Barta's bound for the XXZ model on a polyhedron of 16 triangles and 8 quadrilaterals

For 18 spins 1/2, H = Σ (−SᵢˣSⱼˣ − SᵢʸSⱼʸ + 0.5 SᵢᶻSⱼᶻ) over 40 bonds: the path 1–2–…–18, 1–11, 1–12, 2–11, 2–12, 2–13, 3–6, 3–8, 4–6, 4–13, 4–17, 5–17, 6–17, 7–10, 7–16, 8–10, 8–11, 9–11, 10–15, 12–15, 14–16, 14–17, 14–18, 16–18. Bound the lowest energy E with total Sᶻ = 0, and the step from E to the lowest energy with Sᶻ = 1.

Bounds are rounded outwards (lower ones down, upper ones up) unless marked “about”, and the stars' minima are rounded down. Errors and the step's range come from the printed bounds.

Every exchange element is −1/2, though the graph has odd loops, so E ≥ min Hψ/ψ for any ψ > 0 on the 48,620 configurations with 9 spins down. If a counts antiparallel bonds, ψ = 1 has Hψ/ψ = 5 − 0.75a. As a is at most 31 and averages 40×2×9×9/(18×17) = 360/17, −18.25 ≤ E ≤ −10.882.

Take ψ = tᵃ with t = 1.14. Exchanging an antiparallel bond's spins adds −½t^(the change in a) to the diagonal energy. The worst configuration at 12 of the 23 values of a:
a | configurations | down spins of the worst | Hψ/ψ
31 | 8 | {1,2,4,6,8,10,12,14,16} | −2.75 − ½(t⁻¹ + 6t⁻² + 10t⁻³ + 14t⁻⁵) ≥ −12.508
29 | 48 | {1,2,5,6,8,10,12,14,16} | −2.25 − ½(t² + 1 + 5t⁻¹ + 4t⁻² + 9t⁻³ + 9t⁻⁵) ≥ −12.507
27 | 544 | {2,4,5,7,8,11,12,14,16} | −1.75 − ½(4t + 4 + 7t⁻¹ + 4t⁻² + 6t⁻³ + 2t⁻⁵) ≥ −13.184
25 | 2752 | {2,5,6,7,9,11,12,14,16} | −1.25 − ½(2t² + 6t + 3 + 8t⁻¹ + 3t⁻² + 3t⁻³) ≥ −13.146
23 | 6712 | {2,3,5,7,8,11,13,14,16} | −0.75 − ½(4t² + 10t + 2 + 5t⁻¹ + 2t⁻²) ≥ −13.012
21 | 7096 | {1,3,4,7,8,10,13,14,15} | −0.25 − ½(4t³ + 4t² + 8t + 2 + t⁻¹ + 2t⁻²) ≥ −12.581
19 | 4024 | {4,5,6,7,10,11,12,13,15} | 0.25 − ½(9t³ + 4t² + 2t + 4t⁻¹) ≥ −11.911
17 | 2080 | {2,3,4,6,7,10,12,13,15} | 0.75 − ½(3t⁵ + 6t³ + 5t² + 2t + 1) ≥ −11.472
15 | 672 | {3…8,10,13,15} | 1.25 − ½(6t⁵ + t³ + 2t² + 6t) ≥ −9.987
13 | 200 | {1,4…11} | 1.75 − ½(2t⁷ + 2t⁵ + 4t³ + 2t² + 2t + t⁻¹) ≥ −8.519
11 | 64 | {1,2,3,7,8,10,11,12,15} | 2.25 − ½(4t⁵ + 5t³ + 2t²) ≥ −6.605
8 | 12 | {1,2,7…13} | 3 − ½(8t⁵) ≥ −4.702
The other values of a give at least −13.175, so E ≥ −13.184. Raising t worsens the row a = 23, and lowering it a = 27. Numerically, those values of a hold 18% and 6.2% of the true state's weight.

For comparison, a star of d bonds with Sᶻ = m has its lowest level at −Δ/4 − ½√((d+1)²/4 + (Δ² − 1)m²) if |m| ≤ (d − 1)/2, where Δ = 0.5 is the zz coupling. Its polarized states, at Δd/4, lie higher. H is half the sum of the stars of 3, 4, 5 and 6 bonds around every site, with the minima −0.125 − 4/4, −0.125 − ½√(2.5² − 0.75×0.5²), −0.125 − 6/4 and −0.125 − ½√(3.5² − 0.75×0.5²), so E ≥ ½(−4×1.125 − 4×1.357 − 8×1.625 − 2×1.862) = −13.326.

The eigenvector certifies −12.07670 ≤ E ≤ −12.07669. Barta's and Rayleigh's bounds, each optimized, with parameters counted after symmetry and errors relative to that upper end:
  tᵃ (1 parameter, 0.1 s): −13.177 (9.1%) and −11.942 (1.1%)
  a factor per bond (6 parameters, 0.3 s): −12.853 (6.4%) and −12.007 (0.58%)
  + pairs at distance 2 (18 parameters, 0.4 s): −12.486 (3.4%) and −12.0685 (0.068%)
  + all pairs (24 parameters, 0.7 s): −12.369 (2.4%) and −12.0715 (0.043%)
Rayleigh's best t is about 1.208, and at its unrounded value Barta's bound is about −13.8.

With 8 spins down, such functions give [−12.208, −11.8711]. So by them alone the step lies between −12.208 + 12.0715 = −0.1365 and −11.8711 + 12.369 = 0.4979, which doesn't even show its sign. That sector's eigenvector certifies [−11.87685, −11.87684], and the two eigenvectors narrow the difference to [0.19984, 0.19986].